A ring of 19 squares around 1/6 of a flux quantum

A B C · ·
D E F · ·
G ○ H I J
K L M N O
P Q R S ·

A flux f = 1/6 threads the hole ○, and the lettered unit squares are field-free, with Neumann walls. Bound the lowest eigenvalue λ₁ of the continuum magnetic Laplacian.

Bounds, including those on the difference between two levels, are rounded outwards (lower ones down, upper ones up). Gaps and that difference come from the printed bounds.

For an upper bound, let ψ have constant modulus, and let its phase change only across the strips from the hole to the outside: G of length 1; BE and LQ of length 2; HIJ of length 3. They add like resistors, to Σ1/length = 7/3, so λ₁ ≤ (π/3)²/(19×7/3) ≤ 0.0248.

From below, split ψ into its means on the squares and a remainder, which costs at least π². That gives 1/λ₁ ≤ 1/a + 1/π², where a is the lowest level of the squares' graph Laplacian, with the phase π/3 on KL and PQ. Less 0.00903, that matrix has these Gaussian pivots:

square | neighbours | diagonal | pivot
A | B D | 1.99097 | 1.991
B | A C E | 2.99097 | 2.489
C | B F | 1.99097 | 1.589
D | A E G | 2.99097 | 2.362
E | B D F | 2.99097 | 1.823
F | C E H | 2.99097 | 1.399
G | D K | 1.99097 | 1.276
H | F I M | 2.99097 | 2.199
I | H J N | 2.99097 | 2.536
J | I O | 1.99097 | 1.597
K | G L P | 2.99097 | 2.174
L | K M Q | 2.99097 | 2.531
M | H L N R | 3.99097 | 3.005
N | I M O S | 3.99097 | 2.992
O | J N | 1.99097 | 0.799
P | K Q | 1.99097 | 1.419
Q | L P R | 2.99097 | 1.460
R | M Q S | 2.99097 | 1.420
S | N R | 1.99097 | 0.00011

All 19 are positive, so a > 0.00903 and λ₁ ≥ 0.00902. On Crouzeix–Raviart triangles of diameter h:

h | edges | Liu's bound | linear Ritz | gap/Ritz | time
1 | 126 | 0.0098 | 0.0128 | 23% | 20 ms
1/2 | 480 | 0.0106 | 0.0118 | 10% | 30 ms
1/4 | 1872 | 0.01095 | 0.01142 | 4.1% | 60 ms
1/8 | 7392 | 0.01109 | 0.01128 | 1.7% | 0.3 s

Given Liu's bound on a higher level, Lehmann–Goerisch with quartic elements encloses two.

f | graph bound | given | λ₁ | λ₂ | strips' bound
1/12 | 0.00227 | λ₃ ≥ 0.456 | 0.002830 to 0.002831 | 0.2575 to 0.2576 | π²/1596 ≤ 0.00619
1/6 | 0.00902 | λ₃ ≥ 0.469 | 0.01118 to 0.01119 | 0.2364 to 0.2365 | π²/399 ≤ 0.0248
1/4 | 0.0198 | λ₃ ≥ 0.485 | 0.02459 to 0.02460 | 0.2082 to 0.2083 | 3π²/532 ≤ 0.0557
1/3 | 0.0339 | λ₃ ≥ 0.499 | 0.04196 to 0.04197 | 0.1781 to 0.1782 | 4π²/399 ≤ 0.0990
5/12 | 0.0490 | λ₃ ≥ 0.508 | 0.06038 to 0.06039 | 0.1513 to 0.1514 | 25π²/1596 ≤ 0.155
1/2 | 0.0572 | λ₃ ≥ 0.511 | 0.07027 to 0.07028 | 0.1385 to 0.1387 | 3π²/133 ≤ 0.223

At f = 1/2 they avoid crossing by 0.0682 to 0.0685, and the lower quartic state has these probabilities, in percent and uncertified:

 1.2  2.0  2.9    ·    ·
 0.5  1.8  3.9    ·    ·
 0.5    ○  6.3  8.5 10.0
 3.0  5.1  7.4  9.0 10.1
 4.8  6.1  7.8  9.1    ·